Tsirelson's bound for a Bell operator with 5 + 5 observables

Hermitian operators Aᵢ on one system and Bⱼ on another all square to 1. Let E₀ be the least mean of H over all such operators and all states. Does the bound for numbers ±1 still hold?
  (a) H = A₁(B₁ + B₂) + A₂(B₁ + B₃ + B₄ + B₅) + A₃(B₁ − B₃ − B₅) + A₄(B₁ + B₄) + A₅(B₂ − B₃ − B₄)
  (b) H = A₁(2B₁ + B₂) + A₂(2B₁ + B₃ + B₄ − B₅) + A₃(B₁ − B₃ + B₅) + A₄(2B₁ + 2B₄) + A₅(B₂ + B₃ − B₄)
  (c) H = A₁(2B₁ + 2B₂) + A₂(B₁ − 2B₃ − B₄ − 2B₅) + A₃(B₁ − B₃ + B₅) + A₄(B₁ − 2B₄) + A₅(2B₂ − 2B₃ + 2B₄)

Bounds are rounded outwards (lower ones down, upper ones up). Percentages come from the rounded numbers as printed.

(a) Write H = Σ AᵢCᵢ. With numbers ±1, the best A's give −Σ|Cᵢ|, and B₁ = 1 loses nothing. The signs of the B's give Σ|Cᵢ| = 10 for +++++, 8 for ++++−, 6 for +++−+, 4 for +++−−, 8 for ++−++, 8 for ++−+−, 6 for ++−−+, 10 for ++−−−, 10 for +−+++, 8 for +−++−, 4 for +−+−+, 2 for +−+−−, 6 for +−−++, 6 for +−−+−, 2 for +−−−+, 6 for +−−−−. So classically H ≥ −10.

For operators, with braces for anticommutators,
  C₁² = 2 + {B₁, B₂}
  C₂² = 4 + {B₁, B₃} + {B₁, B₄} + {B₁, B₅} + {B₃, B₄} + {B₃, B₅} + {B₄, B₅}
  C₃² = 3 − {B₁, B₃} − {B₁, B₅} + {B₃, B₅}
  C₄² = 2 + {B₁, B₄}
  C₅² = 3 − {B₂, B₃} − {B₂, B₄} + {B₃, B₄}
Weights are chosen roughly in proportion to 1/√⟨Cᵢ²⟩ at a numerical minimum of ⟨H⟩. The anticommutators cancel or fit into squares: W = 4C₁² + 2C₂² + 3C₃² + 4C₄² + 3C₅² = 42 + 4{B₁, B₂} − {B₁, B₃} + 6{B₁, B₄} − {B₁, B₅} − 3{B₂, B₃} − 3{B₂, B₄} + 5{B₃, B₄} + 5{B₃, B₅} + 2{B₄, B₅} = 83 − [(1/6)(−4B₁ + 6B₂ + 3B₃ + 3B₄)² + (1/21)(7B₁ + 9B₃ − 12B₄ + 3B₅)² + (1/322)(−19B₃ + 23B₄ − 4B₅)² + (150/23)(B₃ − B₅)²] ≤ 83. As ⟨AᵢCᵢ⟩² ≤ ⟨Cᵢ²⟩, Cauchy–Schwarz gives ⟨H⟩² ≤ (1/4 + 1/2 + 1/3 + 1/4 + 1/3)·83 = 415/3, and E₀ ≥ −11.7616.

In a singlet, spin components along unit vectors a and b have the mean product −a·b, so an Aᵢ along Cᵢ gives minus its length. With Pauli matrices Z and X, take B₁ = Z, B₂ = (3/5)Z + (4/5)X, B₃ = −X, B₄ = (3/5)Z − (4/5)X, B₅ = −X. Then
  C₁ = (8/5)Z + (4/5)X, of length 4√5/5
  C₂ = (8/5)Z − (14/5)X, of length 2√65/5
  C₃ = Z + 2X, of length √5
  C₄ = (8/5)Z − (4/5)X, of length 4√5/5
  C₅ = (13/5)X, of length 13/5
and ⟨H⟩ = −13/5 − 13√5/5 − 2√65/5 ≤ −11.6386, which breaks the classical bound.

Hence −11.7616 ≤ E₀ ≤ −11.6386, a gap of 7.5% of the trial state's violation of the classical bound (11.6386 − 10 = 1.6386).

(b) The signs of the B's give Σ|Cᵢ| = 12 for +++++, 14 for ++++−, 8 for +++−+, 10 for +++−−, 12 for ++−++, 12 for ++−+−, 8 for ++−−+, 6 for ++−−−, 10 for +−+++, 12 for +−++−, 4 for +−+−+, 6 for +−+−−, 12 for +−−++, 12 for +−−+−, 6 for +−−−+, 4 for +−−−−. So classically H ≥ −14.

For operators,
  C₁² = 5 + 2{B₁, B₂}
  C₂² = 7 + 2{B₁, B₃} + 2{B₁, B₄} − 2{B₁, B₅} + {B₃, B₄} − {B₃, B₅} − {B₄, B₅}
  C₃² = 3 − {B₁, B₃} + {B₁, B₅} − {B₃, B₅}
  C₄² = 8 + 4{B₁, B₄}
  C₅² = 3 + {B₂, B₃} − {B₂, B₄} − {B₃, B₄}
Then W = 3C₁² + 2C₂² + 4C₃² + 2C₄² + 4C₅² = 69 + 6{B₁, B₂} + 12{B₁, B₄} + 4{B₂, B₃} − 4{B₂, B₄} − 2{B₃, B₄} − 6{B₃, B₅} − 2{B₄, B₅} = 118 − [(1/2)(3B₃ + B₄ + 4B₅)² + (1/4)(8B₁ − 3B₂ − 6B₄)² + (1/2)(−B₂ + B₃ + B₄)² + (1/16)(−7B₂ + 8B₃)² + (3/16)B₂²] ≤ 118. So ⟨H⟩² ≤ (1/3 + 1/2 + 1/4 + 1/2 + 1/4)·118 = 649/3, and E₀ ≥ −14.7083.

Take B₁ = Z, B₂ = (3/5)Z + (4/5)X, B₃ = (5/13)Z + (12/13)X, B₄ = (12/13)Z − (5/13)X, B₅ = −(3/5)Z − (4/5)X. Then
  C₁ = (13/5)Z + (4/5)X, of length √185/5
  C₂ = (254/65)Z + (87/65)X, of length √72085/65
  C₃ = (1/65)Z − (112/65)X, of length √12545/65
  C₄ = (50/13)Z − (10/13)X, of length 10√26/13
  C₅ = (4/65)Z + (137/65)X, of length 17√65/65
and ⟨H⟩ ≤ −14.6049, which breaks the classical bound.

Hence −14.7083 ≤ E₀ ≤ −14.6049, a gap of 17% of the trial state's violation of the classical bound (14.6049 − 14 = 0.6049).

(c) The signs of the B's give Σ|Cᵢ| = 12 for +++++, 8 for ++++−, 12 for +++−+, 12 for +++−−, 14 for ++−++, 16 for ++−+−, 14 for ++−−+, 16 for ++−−−, 8 for +−+++, 4 for +−++−, 12 for +−+−+, 12 for +−+−−, 6 for +−−++, 8 for +−−+−, 10 for +−−−+, 12 for +−−−−. So classically H ≥ −16.

For operators,
  C₁² = 8 + 4{B₁, B₂}
  C₂² = 10 − 2{B₁, B₃} − {B₁, B₄} − 2{B₁, B₅} + 2{B₃, B₄} + 4{B₃, B₅} + 2{B₄, B₅}
  C₃² = 3 − {B₁, B₃} + {B₁, B₅} − {B₃, B₅}
  C₄² = 5 − 2{B₁, B₄}
  C₅² = 12 − 4{B₂, B₃} + 4{B₂, B₄} − 4{B₃, B₄}
Then W = 2C₁² + 2C₂² + 5C₃² + 4C₄² + 2C₅² = 95 + 8{B₁, B₂} − 9{B₁, B₃} − 10{B₁, B₄} + {B₁, B₅} − 8{B₂, B₃} + 8{B₂, B₄} − 4{B₃, B₄} + 3{B₃, B₅} + 4{B₄, B₅} = 161 − [(1/5)(−B₁ − 3B₃ − 4B₄ + 5B₅)² + (1/17)(−8B₁ + 17B₂ + 8B₃ − 8B₄)² + (6/3655)(77B₁ + 76B₃ + 43B₄)² + (11/387)(9B₁ + 10B₃)² + (1/9)B₃²] ≤ 161. So ⟨H⟩² ≤ (1/2 + 1/2 + 1/5 + 1/4 + 1/2)·161 = 6279/20, and E₀ ≥ −17.7187.

Take B₁ = Z, B₂ = (4/5)Z + (3/5)X, B₃ = −(12/13)Z − (5/13)X, B₄ = −(5/13)Z + (12/13)X, B₅ = −(3/5)Z + (4/5)X. Then
  C₁ = (18/5)Z + (6/5)X, of length 6√10/5
  C₂ = (288/65)Z − (114/65)X, of length 6√2665/65
  C₃ = (86/65)Z + (77/65)X, of length √533/13
  C₄ = (23/13)Z − (24/13)X, of length √1105/13
  C₅ = (174/65)Z + (248/65)X, of length 2√22945/65
and ⟨H⟩ ≤ −17.5537, which breaks the classical bound.

Hence −17.7187 ≤ E₀ ≤ −17.5537, a gap of 11% of the trial state's violation of the classical bound (17.5537 − 16 = 1.5537).